Seven quantum particles joined as a network of 11 bonds: bounds from springs

Seven distinguishable particles of mass 1, except that number 2 has mass 4, move in the two-dimensional continuum at zero total momentum. They are bonded along 15, 26, 27, 34, 36, 37, 46, 47, 56, 57, 67, and H = Σpᵢ²/2mᵢ + Σ_bonds v(r), with ħ = 1. Bound the ground-state energy E for v = ln r and v = r⁶.

Bounds are rounded outwards (lower ones down, upper ones up), and the constants in their formulas in the safe direction; error margins can move even an exact value by one in its last digit. Percentages come from the printed numbers.

If the kinetic energy is at least Σap², with each p conjugate to its bond, then E is at least the sum of the lowest levels e(a) of ap² + v. The naive split divides each particle's 1/2m equally among its bonds. Any springs kr²/2 on the bonds give a split that wastes nothing: if their ground state has ⟨r²⟩ = D on a bond, then a = kD²/2 and p = Σₗ⟨rₗ·r⟩pₗ/⟨r²⟩ (optimized Hall–Post). In the tables D, a and e are rounded down in turn, and sums count each bond of a row. For k = 1 the normal modes' z = ω² solve (z − 1)(z − 4)(z − 6)(2z³ − 19z² + 46z − 20) = 0, and are 0.554, 1, 3.07, 4, 5.87, 6, so Σω = ΣD ≈ 10.37.
bonds | naive a | D | a
15 | 1/2 + 1/6 = 2/3 | 1.32072 | 0.87215
26, 27 | 1/16 + 1/10 = 13/80 | 0.75373 | 0.28405
34 | 1/6 + 1/6 = 1/3 | 0.99999 | 0.49999
36, 37, 46, 47 | 1/6 + 1/10 = 4/15 | 0.93347 | 0.43568
56, 57 | 1/6 + 1/10 = 4/15 | 0.99580 | 0.49580
67 | 1/10 + 1/10 = 1/5 | 0.81649 | 0.33332

For v = ln r, scaling gives e(a) ≥ 0.526508 + (ln a)/2. The best springs obey k ∝ 1/D, solved by iteration (0.05 s) and rounded.
bond | naive e | e at k = 1 | tuned k | D | a | e
15 | 0.3237 | 0.4581 | 0.37 | 2.1242 | 0.8347 | 0.4361
26 (×2) | −0.3821 | −0.1028 | 1 | 0.7868 | 0.3095 | −0.0599
34 | −0.0228 | 0.1799 | 0.65 | 1.2082 | 0.4744 | 0.1536
36 (×4) | −0.1344 | 0.1110 | 0.72 | 1.0930 | 0.4300 | 0.1045
56 (×2) | −0.1344 | 0.1757 | 0.64 | 1.2255 | 0.4805 | 0.1600
67 | −0.2783 | −0.0229 | 0.86 | 0.9128 | 0.3582 | 0.0131
Summing over bonds gives E ≥ −1.5480 (naive), 1.2049 (k = 1) and 1.2210 (tuned k). Parabolas α + 1.62 kr²/2 that touch v lie above it, so envelope theory gives Σα + Σω ≤ −6.2621 + 8.6468 × √1.62, and E ≤ 4.7435. A Gaussian with variances sD has ⟨H⟩ ≤ 2.1617/s + 5.5 ln s + 1.2050, so E ≤ 1.5689 at s = 0.393. Write it as exp(−ρ²/4s). Any function of this hyperradius ρ sees at most −0.72057∇² + 11 ln ρ − 11.990 in 12 dimensions, the operator that reproduces those terms, so E ≤ 1.4951.
Thus 1.2210 ≤ E ≤ 1.4951. Relative to ⟨T⟩ = 5.5, the three splits fall short by 55%, 5.3% and 5.0%, and the envelope misses by 59%. Tuning the springs closes 6% of the gap left at k = 1.

For v = r⁶, scaling gives e(a) ≥ 2.60938 a^(3/4). The best springs obey k ∝ D², solved by iteration (0.04 s) and rounded.
bond | naive e | e at k = 1 | tuned k | D | a | e
15 | 1.925 | 2.3549 | 1 | 1.33379 | 0.88949 | 2.3899
26 (×2) | 0.667 | 1.0152 | 0.55 | 0.98616 | 0.26744 | 0.9704
34 | 1.144 | 1.5515 | 0.77 | 1.16642 | 0.52380 | 1.6066
36 (×4) | 0.968 | 1.3993 | 0.7 | 1.11998 | 0.43902 | 1.4073
56 (×2) | 0.968 | 1.5417 | 0.76 | 1.15899 | 0.51043 | 1.5757
67 | 0.780 | 1.1446 | 0.58 | 1.01665 | 0.29973 | 1.0570
Summing over bonds gives E ≥ 10.991 (naive), 15.7620 (k = 1) and 15.7749 (tuned k). Parabolas α + 3.27 kr²/2 that touch v lie below it, so envelope theory gives Σα + Σω ≥ −5.312 + 8.804 × √3.27, and E ≥ 10.608. A Gaussian with variances sD has ⟨H⟩ ≤ 2.2011/s + 751.78 s³, so E ≤ 16.605 at s = 0.177. Functions of its hyperradius see at most −0.73370∇² + 0.27969 ρ⁶ in 12 dimensions, so E ≤ 16.325.
Thus 15.7749 ≤ E ≤ 16.325. Relative to the best upper bound, the three splits fall short by 33%, 3.4% and 3.4%, and the envelope misses by 35%. Tuning the springs closes 2% of the gap left at k = 1.